Testing the largest local energy for a Morse-like well

(a) A particle on the line has H = −d²/dx² + V with V = (1/4)e^(−4x) − 2e^(−x) (ħ²/2m = 1). E₀ is its lowest energy. Put y = e^(−x) > 0, so that y′ = −y and V = y⁴/4 − 2y. Let φ > 0 have −φ′/φ = W, where W = 3y² + 3y + 1. Prove or refute the claim E₀ ≤ sup Hφ/φ.
(b) As in (a), with V = (1/4)e^(−4x) − 4e^(−x) (which becomes y⁴/4 − 4y) and W = 2y² + y + 2.
(c) As in (a), with V = (1/4)e^(−4x) − 10e^(−x) (which becomes y⁴/4 − 10y) and W = 4y² + 3y/2 + 4.

Bounds are rounded outwards (lower ones down, upper ones up). Gaps and percentages come from the rounded numbers as printed.

(a) The local energy is U = Hφ/φ = V + W′ − W². Here
  W′ = −6y² − 3y and W² = 9y⁴ + 18y³ + 15y² + 6y + 1
  U = −35y⁴/4 − 18y³ − 21y² − 11y − 1
  −1 − U = 35y⁴/4 + 18y³ + 21y² + 11y ≥ 0
so sup U ≤ −1. That would bound E₀ if φ were a trial state, but it is not normalizable.

The other half of Barta's inequality, E₀ ≥ inf U, holds for any other W too, and needs no decay. With W = by + a, U = y⁴/4 − b²y² − (2ab + b + 2)y − a², and inf U is largest near a = 0.875 and b = −1.09. For W = 4/5 − y,
  W′ = y and W² = y² − 8y/5 + 16/25
  U = y⁴/4 − y² + 3y/5 − 16/25
  U + 43/50 = y⁴/4 − y² + 3y/5 + 11/50 = y(y − 6/5)²(y/4 + 3/5) + (2/25)(y − 33/20)² + 11/5000 ≥ 0
so E₀ ≥ −43/50 = −0.86. That exceeds −1, so the claim is false.

Upper bound. Take ψ = χ = y e^(−3y/2), so that ψ′/χ = 3y/2 − 1. Averaging over the normalized χ², ⟨yⁿ⁺¹⟩/⟨yⁿ⟩ = (n + 2)/3, so ⟨y⟩ = 2/3, ⟨y²⟩ = 2/3 and ⟨y⁴⟩ = 40/27. Then
  kinetic = ⟨9y²/4 − 3y + 1⟩ = 3/2 − 2 + 1 = 1/2
  potential = ⟨y⁴/4 − 2y⟩ = 10/27 − 4/3 = −26/27
and E₀ ≤ 1/2 − 26/27 = −25/54 < −0.462.

So −0.860 ≤ E₀ ≤ −0.462, a gap of 82% of the binding energy. Numerically (uncertified) E₀ ≈ −0.4874. On the same scale the lower bound misses it by 76%, and the upper by 5.2%.

(b) Here
  W′ = −4y² − y and W² = 4y⁴ + 4y³ + 9y² + 4y + 4
  U = −15y⁴/4 − 4y³ − 13y² − 9y − 4
  −4 − U = 15y⁴/4 + 4y³ + 13y² + 9y ≥ 0
so sup U ≤ −4. That would bound E₀ if φ were a trial state, but it is not normalizable.

With W = ay², U = (1/4 − a²)y⁴ − 2ay² − 4y, and inf U is largest near a = −0.397. For W = −y²/3,
  W′ = 2y²/3 and W² = y⁴/9
  U = 5y⁴/36 + 2y²/3 − 4y
  U + 19/5 = 5y⁴/36 + 2y²/3 − 4y + 19/5 = (5/36)(y² − 9/4)² + (31/24)(y − 48/31)² + 1/9920 ≥ 0
so E₀ ≥ −19/5 = −3.8. That exceeds −4, so the claim is false.

Upper bound. Take ψ = χ = y² e^(−2y), so that ψ′/χ = 2y − 2. Averaging over the normalized χ², ⟨yⁿ⁺¹⟩/⟨yⁿ⟩ = (n + 4)/4, so ⟨y⟩ = 1, ⟨y²⟩ = 5/4 and ⟨y⁴⟩ = 105/32. Then
  kinetic = ⟨4y² − 8y + 4⟩ = 5 − 8 + 4 = 1
  potential = ⟨y⁴/4 − 4y⟩ = 105/128 − 4 = −407/128
and E₀ ≤ 1 − 407/128 = −279/128 < −2.179.

So −3.800 ≤ E₀ ≤ −2.179, a gap of 72% of the binding energy. Numerically (uncertified) E₀ ≈ −2.2363. On the same scale the lower bound misses it by 70%, and the upper by 2.6%.

(c) Here
  W′ = −8y² − 3y/2 and W² = 16y⁴ + 12y³ + 137y²/4 + 12y + 16
  U = −63y⁴/4 − 12y³ − 169y²/4 − 47y/2 − 16
  −16 − U = 63y⁴/4 + 12y³ + 169y²/4 + 47y/2 ≥ 0
so sup U ≤ −16. That would bound E₀ if φ were a trial state, but it is not normalizable.

With W = ay², U = (1/4 − a²)y⁴ − 2ay² − 10y, and inf U is largest near a = −0.215. For W = −y²/4,
  W′ = y²/2 and W² = y⁴/16
  U = 3y⁴/16 + y²/2 − 10y
  U + 76/5 = 3y⁴/16 + y²/2 − 10y + 76/5 = (3/16)(y² − 29/6)² + (37/16)(y − 80/37)² + 319/35520 ≥ 0
so E₀ ≥ −76/5 = −15.2. That exceeds −16, so the claim is false.

Upper bound. Take ψ = χ = y^(9/2) e^(−5y/2), so that ψ′/χ = 5y/2 − 9/2. Averaging over the normalized χ², ⟨yⁿ⁺¹⟩/⟨yⁿ⟩ = (n + 9)/5, so ⟨y⟩ = 9/5, ⟨y²⟩ = 18/5 and ⟨y⁴⟩ = 2376/125. Then
  kinetic = ⟨25y²/4 − 45y/2 + 81/4⟩ = 45/2 − 81/2 + 81/4 = 9/4
  potential = ⟨y⁴/4 − 10y⟩ = 594/125 − 18 = −1656/125
and E₀ ≤ 9/4 − 1656/125 = −5499/500 = −10.998.

So −15.200 ≤ E₀ ≤ −10.998, a gap of 82% of the zero-point energy (5.11). Numerically (uncertified) E₀ ≈ −11.0497. On the same scale the lower bound misses it by 81%, and the upper by 1.0%.